Pairing of 8 active electrons in shells of a spherical metal cluster: quasi-spin bounds

The model keeps three levels (1s, 1p, 1d) at ε = 0, 1, 2.3 (in model units), with room for Ω = 1, 3, 5 time-reversed pairs. All 8 electrons are paired (seniority 0). With p_j pairs in level j, and S₊ = Σ S_j₊ creating a pair in any state,
H = 2 p₂ + 4.6 p₃ − G S₊S₋, G = 0.25.
Bound the lowest energy E in this sector.

Bounds are rounded outwards (lower ones down, upper ones up), and the terms that go into them to the safe side. Gaps come from the printed numbers, unless stated otherwise.

The levels are quasi-spins 1/2, 3/2, 5/2, with S_j₊S_j₋ = p_j(Ω_j − p_j + 1). The Fermi sea p = (1, 3, 0) gives E ≤ 6 − 0.25·(1·1 + 3·1) = 5. The total quasi-spin is ≤ 9/2, so its Casimir gives S₊S₋ ≤ 4·6 = 24 and E ≥ 6 − 0.25·24 = 0. The state φ that attains 24 fills each level to 4/9, and has energy (4/9)·29 − 6 ≤ 6.889.

Schur complement. The state φ draws 4 of 9 places without replacement, so its energy variance is (4·5/8)·[117.8/9 − (29/9)²] ≤ 6.7655. Orthogonal to φ the quasi-spin is ≤ 7/2, so S₊S₋ ≤ 3·5 and H ≥ 6 − 0.25·15 = 2.25. With φ's energy rounded down, the lower root of (6.8888 − E)(2.25 − E) = 6.7655 gives E ≥ 1.084.

Cauchy–Schwarz. Here the hole ordering S₊S₋ = S₋S₊ − 1 does better. With weights w = 0.06, 0.35, 0.59 of sum 1, S₋S₊ ≤ Σ S_j₋S_j₊/w_j, so H ≥ Σ f_j(p_j) + 0.25 with convex f_j:
f₁ = −(0.25/0.06)(p + 1)(1 − p), increments 4.167
f₂ = 2 p − (0.25/0.35)(p + 1)(3 − p), increments 1.286, 2.714, 4.143
f₃ = 4.6 p − (0.25/0.59)(p + 1)(5 − p), increments 3.329, 4.176, 5.024, 5.871, 6.719
The 4 smallest increments end at 4.143 (next: 4.167) and give p = (0, 3, 1), so E ≥ −4.1667 + 6 + 1.2101 + 0.25 ≥ 3.293.

Barta. No off-diagonal element of H is positive, so E is at least the least local energy Hψ/ψ of any ψ > 0. With the amplitude Π x_j^p_j on each placement of the 4 pairs, Hψ/ψ = Σ 2ε_j p_j − G[4 + (Σ p_j/x_j)(Σ (Ω_j − p_j) x_j)]. For x = 1, 0.882, 0.281, the five lowest of the 8 fillings p and the highest are
(0, 0, 4): 18.4 − 0.25·(4 + 14.2349·3.927) ≥ 3.424
(1, 0, 3): 13.8 − 0.25·(4 + 11.6762·3.208) ≥ 3.435
(1, 3, 0): 6 − 0.25·(4 + 4.4014·1.405) ≥ 3.454
(1, 1, 2): 11.2 − 0.25·(4 + 9.2513·2.607) ≥ 4.170
(1, 2, 1): 8.6 − 0.25·(4 + 6.8263·2.006) ≥ 4.176
(0, 3, 1): 10.6 − 0.25·(4 + 6.9601·2.124) ≥ 5.904
So E ≥ 3.424.

Two-level pieces. Write H as a sum of two pieces, each with one step of the spectrum and a share of G, so that E is at least the sum of their minima. With q pairs above level k, a piece is tridiagonal in q, for two quasi-spins that Perron–Frobenius makes maximal.
k | piece | quasi-spins | q | lowest ≥
1 | 2 q − 0.0025 S₊S₋ | 1/2, 4 | 3 to 4 | 5.9524
2 | 2.6 q − 0.2475 S₊S₋ | 2, 5/2 | 0 to 4 | −2.1046
Piece 1 has diagonal (5.9525, 7.95) and off-diagonal −0.0025·(√20). Shifted by −5.9524, its pivots are 0.000100, 0.75 > 0.
Piece 2 has diagonal (−0.99, −0.1225, 1.735, 4.5825, 8.42) and off-diagonal −0.2475·(√20, √48, √54, √32). Shifted by 2.1046, its pivots are 1.11, 0.883, 0.509, 0.194, 0.44 > 0.
Summing both, E ≥ 3.847.

The projected BCS state (S₁₊ + 0.54 S₂₊ + 0.13 S₃₊)⁴|0⟩/4! has a squared norm of about 0.0518, the t⁴ coefficient of (1 + t) (1 + 0.2916 t)³ (1 + 0.0169 t)⁵. It has ⟨p⟩ ≈ 0.945, 2.47, 0.587 and, from unrounded values, Σ 2ε_j⟨p_j⟩ ≤ 7.63658 and ⟨S₊S₋⟩ ≥ 14.23074, so E ≤ 7.63658 − 0.25·14.23074 ≤ 4.0789. Barta's least and greatest local energies Hψ/ψ for a converged ψ > 0 (8 components, 10 ms) give 4.0576 ≤ E ≤ 4.0577, with ⟨p⟩ ≈ 0.945, 2.49, 0.563. That upper bound is a gain of 0.9423 on the sea, of which this projected state misses 2.2%.

The column G = 0.25 gives the gap from each lower bound above to 4.0577, as a share of that gain. The other two use their own gains, and retuned, unrounded bounds.
method | G = 0.0625 | G = 0.25 | G = 1 | time
Casimir | 3848% | 431% | 44% | <1 ms
Schur | 5015% | 316% | 7.2% | <1 ms
Cauchy–Schwarz | 0.68% | 81% | 49% | 50 ms
Barta | 222% | 67% | 2.5% | 10 ms
two-level pieces | 15% | 22% | 1.9% | 20 ms